Magnetization curves of an Ising model on the ruby lattice, with J₁, J₂, J₃, J₄ and J₅

The infinite ruby lattice has sites (−1,−1), (2,−1), (1,1), (3,1), (−1,2), (1,3), repeated with periods (5,0) and (0,5), with metric R² = x² + xy + y². Each site has a spin σ = ±1, and H = Σ J σᵢσⱼ, counting each pair once, with couplings labelled by symmetry class.

class | R² | example | pairs per site
1 | 3 | (2,−1) to (1,1) | 1
2 | 4 | (1,1) to (3,1) | 1
3 | 7 | (4,−1) to (1,1) | 1
4 | 9 | (−2,1) to (1,1) | 1
5 | 12 | (−1,−1) to (1,1) | 1/2

Bound the least energy per site E₀ at each magnetization M from 0 to 1, for (J₁, J₂, J₃, J₄, J₅) = (20, 11, 5, 6, 2), (3, 3, 1, 1, 1), (10, 1, 3, 2, 1), (5, 1, 1, −3, −2) and (20, −10, 3, 6, 3).

With spatial averages M = ⟨σ⟩ and C = ⟨σᵢσⱼ⟩, the energy per site is E = J₁C₁ + J₂C₂ + J₃C₃ + J₄C₄ + (1/2)J₅C₅. An inequality that holds in every state of a small cluster can be averaged over all the cluster's symmetry images. That makes it a linear constraint on these moments in any configuration, periodic or not. Below, a, b, c, … are the values on a cluster's sites, in order, and brackets give the classes of their pairs. Coexisting domains of two structures attain the chord between their points (M, E). Kanamori's method proves a chord to be E₀ by writing E minus the chord as a sum of nonnegative terms.

For (20, 11, 5, 6, 2), E = 20C₁ + 11C₂ + 5C₃ + 6C₄ + C₅. A search of periodic cells suggests these structures, with moments (M, C₁, C₂, C₃, C₄, C₅):
I: σ = −1 only where y ≡ 1, 4, 7, 8 mod 10 (12-site cell); (0, −1, −1/3, 1/3, 1, −1); E = −17
II: σ = −1 only at (−1,−1), (1,1), (2,4), (3,6), with periods (5,0), (−5,10) (12-site cell); (1/3, −1/3, −1/3, 1/3, −1/3, 1); E = −29/3
III: σ = −1 only at (4,−3), (−7,1), (1,1), (6,1), (2,4), (1,8), with periods (5,5), (10,−10) (24-site cell); (1/2, 0, 0, 0, 0, 2/3); E = 2/3
IV: σ = −1 only where x + y ≡ 2 mod 5 (6-site cell); (2/3, 1/3, 1/3, 1/3, 1/3, 1/3); E = 43/3
V: σ = +1 everywhere; (1, 1, 1, 1, 1, 1); E = 43

On the pair a (2,−1), b (1,1) [in class 1], L₁ = ⟨(1−a)(1−b)⟩ = 1 − 2M + C₁ ≥ 0.
On the equilateral triangle a (1,1), b (3,1), c (1,3) [all pairs in class 2], ⟨(a+b+c)²⟩ = 3 + 6C₂ ≥ 1, as the sum is odd, so L₂ = 1 + 3C₂ ≥ 0.
On (−2,1), (1,1), (−1,2) [ac, bc in class 1; ab in 4], (a+b+c)² ≥ 1 gives L₃ = 1 + 2C₁ + C₄ ≥ 0.
On the rectangle a (2,−1), b (4,−1), c (1,1), d (3,1) [ac, bd in 1; ab, cd in 2; ad, bc in 3], ⟨(a+b+c+d−1)²⟩ = 5 − 8M + 4C₁ + 4C₂ + 4C₃ ≥ 1, so L₄ = 1 − 2M + C₁ + C₂ + C₃ ≥ 0.
On a (2,−1), b (−2,1), c (1,1), d (−1,2) [ac, bd, cd in 1; ad, bc in 4; ab in 5], ⟨(a+b+c+d−1)²⟩ = 5 − 8M + 6C₁ + 4C₄ + 2C₅ ≥ 1, so L₅ = 2 − 4M + 3C₁ + 2C₄ + C₅ ≥ 0.
Chord I–II is exact, as E − (22M − 17) = 4L₁ + 2L₂ + 4L₃ + 5L₄ + L₅ ≥ 0.
On (−2,1), (1,1) [in class 4], L₆ = ⟨(1−a)(1−b)⟩ = 1 − 2M + C₄ ≥ 0.
On (1,1), (3,1) [in class 2], L₇ = ⟨(1−a)(1−b)⟩ = 1 − 2M + C₂ ≥ 0.
On the regular hexagon a (1,−2), b (−1,−1), c (2,−1), d (−2,1), e (1,1), f (−1,2) [ab, ac, bd, ce, df, ef in 1; ad, ae, bc, bf, cf, de in 4; af, be, cd in 5], ⟨(a+b+c+d+e+f−3)²⟩ = 15 − 36M + 12C₁ + 12C₄ + 6C₅ ≥ 1, so L₈ = 7 − 18M + 6C₁ + 6C₄ + 3C₅ ≥ 0.
Chord II–III is exact, as E − (62M − 91/3) = 13L₁ + 5L₄ + 4L₆ + 6L₇ + (1/3)L₈ ≥ 0.
On (4,−1), (1,1) [in class 3], L₉ = ⟨(1−a)(1−b)⟩ = 1 − 2M + C₃ ≥ 0.
Chord III–IV is exact, as E − (82M − 121/3) = 18L₁ + 4L₆ + 11L₇ + (1/3)L₈ + 5L₉ ≥ 0.
On (−1,−1), (1,1) [in class 5], L₁₀ = ⟨(1−a)(1−b)⟩ = 1 − 2M + C₅ ≥ 0.
Chord IV–V is exact, as E − (86M − 43) = 20L₁ + 6L₆ + 11L₇ + 5L₉ + L₁₀ ≥ 0.

So in a field, with energy E − hM, M = 0 for 0 < h < 22, M = 1/3 for 22 < h < 62, M = 1/2 for 62 < h < 82, M = 2/3 for 82 < h < 86 and M = 1 for h > 86. A linear program at fixed M also bounds E₀, starting from the range that the one-site moment leaves each term alone (Fréchet's inequalities). The table gives its bound at the M of I, II, III and IV as larger clusters are admitted, and the worst gap there, relative to the 17 by which I beats a random arrangement with the same M, which has E = 0.

M | 0 | 1/3 | 1/2 | 2/3 | gap
each term alone (Fréchet) | −43 | −43/3 | 0 | 43/3 | 153%
plus L on ≤ 3 sites | −71/3 | −43/3 | 0 | 43/3 | 39%
plus L on ≤ 4 sites | −17 | −29/3 | 0 | 43/3 | 3.9%
plus L on ≤ 6 sites | −17 | −29/3 | 2/3 | 43/3 | 0

For (3, 3, 1, 1, 1), E = 3C₁ + 3C₂ + C₃ + C₄ + (1/2)C₅. The candidates are:
I: M = 0, E = −19/6
II: M = 1/3, E = −3/2
VI: σ = −1 only at (−1,−3), (1,1), (2,4), with periods (5,0), (−5,10) (12-site cell); (1/2, 0, 0, 0, 1/3, 0); E = 1/3
IV: M = 2/3, E = 17/6
V: M = 1, E = 17/2

Chord I–II is exact, as E − (5M − 19/6) = (1/2)L₁ + (2/3)L₂ + L₄ + (1/2)L₅ ≥ 0.
Chord II–VI is exact, as E − (11M − 31/6) = L₁ + L₄ + 2L₇ + (1/6)L₈ ≥ 0.
Chord VI–IV is exact, as E − (15M − 43/6) = 2L₁ + 3L₇ + (1/6)L₈ + L₉ ≥ 0.
Chord IV–V is exact, as E − (17M − 17/2) = 3L₁ + L₆ + 3L₇ + L₉ + (1/2)L₁₀ ≥ 0.
So M = 0 for 0 < h < 5, M = 1/3 for 5 < h < 11, M = 1/2 for 11 < h < 15, M = 2/3 for 15 < h < 17 and M = 1 for h > 17. At M = 0 the linear program's bound, with Fréchet's inequalities always kept, drops from −19/6 to −9/2 without L₂ and −9/2 without L₄. No other single L matters there.

For (10, 1, 3, 2, 1), E = 10C₁ + C₂ + 3C₃ + 2C₄ + (1/2)C₅. The candidates are:
VII: σ = −1 only where x ≡ 1, 3 mod 5 (6-site cell); (0, −1, 1, −1, 1, −1); E = −21/2
VIII: σ = −1 only at (4,−3), (−1,−1), (1,1), (3,1), (1,3), (−3,4), with periods (5,5), (−5,10) (18-site cell); (1/3, −1/3, 1/3, −1/3, −1/3, 1); E = −25/6
III: M = 1/2, E = 1/3
IV: M = 2/3, E = 11/2
V: M = 1, E = 33/2

Chord VII–VIII is exact, as E − (19M − 21/2) = (11/2)L₁ + L₃ + L₄ + (1/2)L₅ + 2L₉ ≥ 0.
Chord VIII–III is exact, as E − (27M − 79/6) = 8L₁ + L₄ + L₆ + (1/6)L₈ + 2L₉ ≥ 0.
Chord III–IV is exact, as E − (31M − 91/6) = 9L₁ + L₆ + L₇ + (1/6)L₈ + 3L₉ ≥ 0.
Chord IV–V is exact, as E − (33M − 33/2) = 10L₁ + 2L₆ + L₇ + 3L₉ + (1/2)L₁₀ ≥ 0.
So M = 0 for 0 < h < 19, M = 1/3 for 19 < h < 27, M = 1/2 for 27 < h < 31, M = 2/3 for 31 < h < 33 and M = 1 for h > 33. At M = 0 the linear program's bound drops from −21/2 to −23/2 without L₃ and −71/6 without L₄. No other single L matters there.

For (5, 1, 1, −3, −2), E = 5C₁ + C₂ + C₃ − 3C₄ − C₅. The candidates are:
VII: M = 0, E = −7
IX: σ = −1 only where 4x − y ≡ 1, 2, 13, 14 mod 15 (18-site cell); (1/3, −1/3, −1/3, 1/3, 1, −1/3); E = −13/3
X: σ = −1 only where 4x − y ≡ 2, 14 mod 15 (18-site cell); (2/3, 1/3, 1/3, 1/3, 1, 1/3); E = −1
V: M = 1, E = 3

On (2,−1), (−2,1), (1,1) [ac in 1; bc in 4; ab in 5], (a−b+c)² ≥ 1 gives L₁₁ = 1 + C₁ − C₄ − C₅ ≥ 0.
Chord VII–IX is exact, as E − (8M − 7) = 3L₁ + L₄ + L₁₁ + 2(1 − C₄) ≥ 0.
On a (2,−1), b (4,−1), c (1,1), d (3,1), e (−1,2), f (4,2), g (1,3), k (2,4), add these lines, whose means follow the arrows:
  −b − 3(a + e) − 5f − 6(c + d) − 7(g + k) → −38M
  3gk + 2(ac + df) → 7C₁
  3(ab + fk) + 2(cd + cg + dg) → 12C₂
  3(eg + fg) + 2(ad + bc + dk) → 12C₃
  −3(ae + bf) → −6C₄
  2ck − (ag + bg) → 0, in a further class 6, with R² = 13
  3ek − (af + be + bk) → 0, in a further class 7, with R² = 19
  ef − ak → 0, in a further class 8′, with R² = 25
Over 2⁸ states the least sum is −21, so L₁₂ = 21 − 38M + 7C₁ + 12C₂ + 12C₃ − 6C₄ ≥ 0.
Chord IX–X is exact, as E − (10M − 23/3) = (41/12)L₁ + L₁₁ + (1/12)L₁₂ + (3/2)(1 − C₄) ≥ 0.
Chord X–V is exact, as E − (12M − 9) = 4L₁ + L₇ + L₉ + L₁₁ + 2(1 − C₄) ≥ 0.
So M = 0 for 0 < h < 8, M = 1/3 for 8 < h < 10, M = 2/3 for 10 < h < 12 and M = 1 for h > 12. At M = 0 the linear program's bound drops from −7 to −23/3 without L₄ and −9 without L₁₁. No other single L matters there.

For (20, −10, 3, 6, 3), E = 20C₁ − 10C₂ + 3C₃ + 6C₄ + (3/2)C₅. The candidates are:
VII: M = 0, E = −57/2
XI: σ = −1 only at (2,−11), (−1,−8), (4,−8), (−3,−6), (−1,−6), (2,−6), (4,−6), (6,−4), (8,−4), (−1,−3), (6,−2), (11,−2), (−3,−1), (−1,−1), (1,1), (3,1), (6,1), (8,1), (11,1), (13,1), (−11,2), (−6,2), (1,3), (6,3), (11,3), (−11,4), (−8,4), (−6,4), (−4,6), (−2,6), (4,7), (−4,8), (2,9), (4,9), (−4,11), (−2,11), with periods (15,−15), (5,20) (90-site cell); (1/5, −3/5, 1, −3/5, 13/45, 1/45); E = −661/30
XII: σ = −1 only where 19x − y ≡ 1, 3, 6, 8, 12, 14, 26, 28, 32, 34, 37, 39 mod 40 (48-site cell); (1/4, −1/2, 1, −1/2, 1/6, 1/6); E = −81/4
XIII: σ = −1 only where y ≡ 1, 3, 7, 9 mod 15 (18-site cell); (1/3, −1/3, 1, −1/3, 1/9, 1/9); E = −101/6
XIV: σ = −1 only where 9x − y ≡ 1, 3, 17, 19 mod 20 (24-site cell); (1/2, 0, 1, 0, 0, 2/3); E = −9
XV: σ = −1 only at (1,1), (3,1), (1,3), with periods (5,5), (−5,10) (18-site cell); (2/3, 1/3, 1, 1/3, 1/3, 1/3); E = 1/6
V: M = 1, E = 41/2

On a (1,−2), b (6,−2), c (2,−1), d (4,−1), e (−2,1), f (1,1), g (3,1), k (6,1), l (−1,2), m (4,2), o (1,3), p (−1,4), r (2,4), s (−2,6), t (1,6), add:
  −3(a + b + c + d + e + k + l + m + p + r + s + t) − 4(f + g + o) → −48M
  6(ac + bd + el + km + ps + rt) → 36C₁
  −10(fg + fo + go) − 12(cd + lp + mr) → −66C₂
  6(cg + df + fp + gr + lo + mo) → 36C₃
  6(cl + dm + pr) + 3(af + bg + ef + gk + os + ot) − 6(ae + bk + st) → 18C₄
  −3(al + bm + ce + dk + pt + rs) → −18C₅
  3(ad + bc + ep + kr + ls + mt) − 3(co + do + fm + fr + gl + gp) → 0, in class 6
  6(ab + es + kt) − 6(cr + dp + lm) → 0, in class 8′
Over 2¹⁵ states the least sum is −114, so L₁₃ = 19 − 8M + 6C₁ − 11C₂ + 6C₃ + 3C₄ − 3C₅ ≥ 0.
Chord VII–XI is not proved: E − ((97/3)M − 1205/42) = (11/2)L₁ + (55/14)L₅ + (17/7)L₉ + (15/7)L₁₁ + (2/21)L₁₃ + (188/21)(1 − C₂) ≥ 0 falls 4/21 short, at moments (1/7, −5/7, 1, −5/7, 3/7, −1/7) for which no structure was found.
Chord XI–XII is exact, as E − ((107/3)M − 175/6) = (21/2)L₁ + (5/2)L₅ + L₉ + (1/3)L₁₃ + (19/3)(1 − C₂) ≥ 0.
On a (2,−1), b (4,−1), c (1,1), d (3,1), e (−1,2), f (4,2), g (2,4), add:
  −(b + d + e + f) → −4M
  2(bd + df) + ac + ce → 6C₁
  −(cd + fg) − 2ab → −4C₂
  −(ad + bc + dg) → −3C₃
  2bf + ae → 3C₄
  cg − cf → 0, in class 6
  eg − af → 0, in class 7
Over 2⁷ states the least sum is −6, so L₁₄ = 6 − 4M + 6C₁ − 4C₂ − 3C₃ + 3C₄ ≥ 0.
Chord XII–XIII is exact, as E − (41M − 61/2) = (19/2)L₁ + (3/2)L₅ + 6L₉ + L₁₄ + 6(1 − C₂) ≥ 0.
Chord XIII–XIV is exact, as E − (47M − 65/2) = 11L₁ + (1/2)L₈ + 6L₉ + L₁₄ + 6(1 − C₂) ≥ 0.
Chord XIV–XV is exact, as E − (55M − 73/2) = 17L₁ + 3L₆ + (1/2)L₈ + 3L₉ + 10(1 − C₂) ≥ 0.
Chord XV–V is exact, as E − (61M − 81/2) = 20L₁ + 6L₆ + 3L₉ + (3/2)L₁₀ + 10(1 − C₂) ≥ 0.
So M = 1/4 for 107/3 < h < 41, M = 1/3 for 41 < h < 47, M = 1/2 for 47 < h < 55, M = 2/3 for 55 < h < 61 and M = 1 for h > 61. This leaves out the structures next to an unproved chord.

The searches whose results were kept took 0.9 s.